Weighted cluster bounds for the t–J–V model on a chain with four-rings, 7-rings and four sites per cell at n = 1/4

Spin-½ electrons move on an infinite one-dimensional lattice with sites A, B, C and D in each cell, and the operators c are projected so that no site is doubly occupied. Each cell's bonds, with the far end's cell offset in brackets, are of five types:
  α: A–B
  β: A–C
  γ: B–D
  δ: B–D(1), D–B(1)
  ζ: C–C(1)
Coordination numbers are 2 for A, 4 for B, and 3 for C and D.

  H = Σ_bonds [−t T_ij + V n_i n_j + J(S_i·S_j − (1/4) n_i n_j)],

with T_ij = Σ_σ (c†_iσ c_jσ + h.c.), n_i = n_i↑ + n_i↓ and S_i the spin at i. Here t = 1, V = 1 and J = 0.2. There are n = 1/4 electrons per site, or 1 per cell, and e is the ground-state energy per site. How well do clusters of 2 to 10 sites bound e from below?

Bounds are rounded outwards (lower ones down, upper ones up), and levels are rounded down unless marked “about”. Gaps and percentages come from the printed numbers.

Single bonds. Sharing each site's terms equally among its bonds writes H − μ Σ n_i, with μ = −3, as a sum of two-site operators h.
  α, 1 per cell (1 = A, 2 = B): h = −T_12 + 0.2 S_1·S_2 + 0.95 n_1 n_2 + 1.5 n_1 + 0.75 n_2. With N = 0 to 2 electrons the lowest levels are 0, 1.125 − 0.125√73 ≥ 0.0569 and 3.05.
  β, 1 per cell (1 = A, 2 = C): h = −T_12 + 0.2 S_1·S_2 + 0.95 n_1 n_2 + 1.5 n_1 + n_2. The levels are 0, 1.25 − 0.25√17 ≥ 0.2192 and 3.3.
  γ, 1 per cell (1 = B, 2 = D): h = −T_12 + 0.2 S_1·S_2 + 0.95 n_1 n_2 + 0.75 n_1 + n_2. The levels are 0, 0.875 − 0.125√65 ≥ −0.1328 and 2.55.
  δ, 2 per cell (1 = B, 2 = D): the same h as γ.
  ζ, 1 per cell (1 = C, 2 = C): h = −T_12 + 0.2 S_1·S_2 + 0.95 n_1 n_2 + (n_1 + n_2). The levels are 0, 0 and 2.8.
A cell has ⟨Σ n_i⟩ = 1, so e ≥ [0 + 0 − 0.1328 + 2 × (−0.1328) + 0 − 3]/4 = −0.8496.

Upper bounds come from trial states. Uncorrelated sites, filled at random, have energy 57/640. A Fermi sea with one fixed spin direction on each site (a net spin of 0.12 per site) gives e ≤ −0.5083. Matrix-product states of bond dimension 16, 40 and 100 give e ≤ −0.5281, −0.5421 and −0.5470. A gap is the distance from a lower bound to −0.5470, relative to the energy 57/640 + 0.5470 ≈ 0.6361 gained over the uncorrelated sites.

Anderson's clusters. Averaging a ground state over the lattice's symmetries keeps its energy and gives equivalent terms equal means. So if a cluster operator h has the same total coefficient, for each type of term, as one cell of H − μ Σ n_i, then 4e − μ = ⟨h⟩, which is at least the lowest level λ of h over all sectors of particle number and Sᶻ. Each bound has its own best μ, and a cluster's means refer to a mixture of the lowest states of h with the right density. Several clusters (I, II, …) may share h, and then their λ add. In equal sharing, each of them counts once for every symmetric copy that it has per cell. The table gives the lower bound on e when each total is shared equally, and when the shares are optimized. Sites are named by position, so B1 is site B of cell 1.
row | sites | shape | bonds | largest sector | equal weights | optimized | gap | seconds
(a) | A0 B0 C0; B0 D0 B1; A0 C0 C1 | path; path; path | 1α 1β; 1γ 1δ; 1β 1ζ | 6 | −0.8887 | −0.7877 | 38% | <0.1
(b) | A0 B0 C0 D0; B0 D0 B1 D1; A0 B0 C0 C1 | path; 4-ring; path | 1α 1β 1γ; 2γ 2δ; 1α 1β 1ζ | 12 | −0.8241 | −0.7519 | 32% | 0.2
(c) | A0 B0 C0 C1; B0 B1 D1 B2 | path; star | 1α 1β 1ζ; 1γ 2δ | 12 | −0.7715 | −0.7575 | 33% | <0.1
(d) | A0 B0 C0 D0 B1; A0 B0 C0 D0 C1 | path; path | 1α 1β 1γ 1δ; 1α 1β 1γ 1ζ | 30 | −0.8958 | −0.7418 | 31% | 0.2
(e) | A0 B0 C0 D0 D1; C0 A1 B1 C1 C2 | tree; tree | 1α 1β 1γ 1δ; 1α 1β 2ζ | 30 | −0.8369 | −0.7426 | 31% | 0.2
(f) | A0 B0 C0 D0 B1 C1 | path | 1α 1β 1γ 1δ 1ζ | 90 | −0.7525 | −0.7357 | 30% | 0.1
(g) | A0 B0 C0 D0 C1 D1 | tree | 1α 1β 1γ 1δ 1ζ | 90 | −0.7638 | −0.7361 | 30% | 0.1
(h) | A0 B0 C0 D0 A1 B1 C1 | 7-ring | 2α 2β 1γ 1δ 1ζ | 210 | −0.7543 | −0.7299 | 29% | 0.2
(i) | C0 D0 A1 B1 C1 D1 D2 | tree | 1α 1β 1γ 2δ 1ζ | 210 | −0.7091 | −0.7057 | 25% | 0.1
(j) | A0 B0 C0 D0 A1 B1 C1 D1 | 4-ring, two 7-rings | 2α 2β 2γ 2δ 1ζ | 560 | −0.7044 | −0.7044 | 25% | 0.1
(k) | C0 D0 A1 B1 C1 D1 C2 D2 | tree | 1α 1β 1γ 2δ 2ζ | 560 | −0.7280 | −0.6982 | 24% | 0.3
(l) | A0 B0 C0 D0 A1 B1 C1 D1 B2 | 4-ring, two 7-rings, one dangling site | 2α 2β 2γ 3δ 1ζ | 1680 | −0.6787 | −0.6684 | 19% | 2
(m) | C0 A1 B1 C1 D1 A2 B2 C2 C3 | 7-ring, two dangling sites | 2α 2β 1γ 1δ 3ζ | 1680 | −0.7679 | −0.7198 | 27% | 2
(n) | A0 B0 C0 D0 A1 B1 C1 D1 B2 D2 | two 4-rings, two 7-rings | 2α 2β 3γ 4δ 1ζ | 4200 | −0.6627 | −0.6521 | 17% | 18
(o) | B0 C0 A1 B1 C1 D1 A2 B2 C2 C3 | 7-ring, three dangling sites | 2α 2β 1γ 2δ 3ζ | 4200 | −0.6775 | −0.6595 | 18% | 18
With equal weights (d), (e), (h), (k) and (m) each lose to some smaller cluster. At equal size, optimized (i) beats (h) and (k) beats (j) despite having fewer bonds.

Number the sites as listed, from 1. Row (c) has bonds α 12, β 13, ζ 34 in I and γ 23, δ 13 34 in II. Its optimized weights, at μ = −2.09, round to
  h on I = −T_12 − T_13 − T_34 + 0.2 S_1·S_2 + 0.2 S_1·S_3 + 0.2 S_3·S_4 + 0.95 n_1 n_2 + 0.95 n_1 n_3 + 0.95 n_3 n_4 + 2.09 n_1 + 0.53 n_2 + 1.43 n_3 + 0.66 n_4.
  h on II = −T_23 − 2(T_13 + T_34)/2 + 0.2 S_2·S_3 + 0.4(S_1·S_3 + S_3·S_4)/2 + 0.95 n_2 n_3 + 1.9(n_1 n_3 + n_3 n_4)/2 + 1.04(n_1 + n_4)/2 + 0.52 n_2 + 2.09 n_3.
With 0, 1, 2, … electrons the lowest levels are about 0.00, −0.343, −0.07, 2.44, 7.24 on I; 0.00, −0.597, −0.10, 0.83, 6.25 on II. The proved minima give e ≥ [−0.3433 − 0.5967 − 2.09]/4 = −0.7575.

Row (f) has bonds α 12, β 13, γ 24, δ 45, ζ 36. Its optimized weights, at μ = −2.36, round to
  h = −T_12 − T_13 − T_24 − 2 T_45 − T_36 + 0.2 S_1·S_2 + 0.2 S_1·S_3 + 0.2 S_2·S_4 + 0.4 S_4·S_5 + 0.2 S_3·S_6 + 0.95 n_1 n_2 + 0.95 n_1 n_3 + 0.95 n_2 n_4 + 1.9 n_4 n_5 + 0.95 n_3 n_6 + 2.36 n_1 + 0.81 n_2 + 1.55 n_5 + 1.41 n_3 + 0.95 n_6 + 2.36 n_4.
The levels are about 0.00, −0.583, −0.582, 0.41, 3.11, 8.10, 14.50. The proved minimum gives e ≥ [−0.5826 − 2.36]/4 ≥ −0.7357.

Row (k) has bonds α 34, β 35, γ 46, δ 24 48, ζ 15 57. In its certificate, at μ = −1.55, h is the sum over rows of the coefficient times the average of the operators.
operators | equal share | mean at equal shares (uncertified) | optimized coefficient, rounded
n_i on C, total 1.55:
  n_1, n_7 | 2/3 | 0.16 | 0.42
  n_5 | 1/3 | 0.55 | 1.13
n_i on D, total 1.55:
  n_2, n_8 | 2/3 | 0.21 | 1.03
  n_6 | 1/3 | 0.21 | 0.52
The terms that leave no choice add −T_34 − T_35 − T_46 − 2(T_24 + T_48)/2 − (T_15 + T_57)/2 + 0.2 S_3·S_4 + 0.95 n_3 n_4 + 0.2 S_3·S_5 + 0.95 n_3 n_5 + 0.2 S_4·S_6 + 0.95 n_4 n_6 + 0.4(S_2·S_4 + S_4·S_8)/2 + 1.9(n_2 n_4 + n_4 n_8)/2 + 0.2(S_1·S_5 + S_5·S_7)/2 + 0.95(n_1 n_5 + n_5 n_7)/2 + 1.55 n_3 + 1.55 n_4.
The levels are about 0.00, −0.98, −1.243, −0.93, −0.44, 0.57, 1.74, 5.36, 11.44. The proved minimum gives e ≥ [−1.2427 − 1.55]/4 ≥ −0.6982. Equal weights let ⟨n_5⟩ exceed ⟨n_1⟩ by 0.39, and the optimum brings both to about 0.31.

Reweighting (k) gains 0.0298, or 16% of its gap at equal weights.

The gap 0.1512 of (k) splits among the terms of H by the difference of their uncertified means:
term | coefficient per site | mean in the bound | in the best trial state | part of the gap
T_ij on α bonds | −0.25 | 0.315 | 0.334 | −0.005
T_ij on β bonds | −0.25 | 0.323 | 0.354 | −0.008
T_ij on γ bonds | −0.25 | 0.529 | 0.446 | 0.021
T_ij on δ bonds | −0.5 | 0.529 | 0.375 | 0.077
T_ij on ζ bonds | −0.25 | 0.602 | 0.443 | 0.040
n_i n_j on γ bonds | 0.2375 | 0.003 | 0.027 | 0.006
n_i n_j on δ bonds | 0.475 | 0.003 | 0.034 | 0.015
n_i n_j on ζ bonds | 0.2375 | 0.003 | 0.030 | 0.006
Seven smaller terms, not listed, make up −0.001.

Result: −0.6521 ≤ e ≤ −0.5470, a gap of 17%. The lower bound comes from row (n), by a separate certificate that is not shown. The best mean-field energy found, −0.5083, is too high by 0.0387 to 0.1438.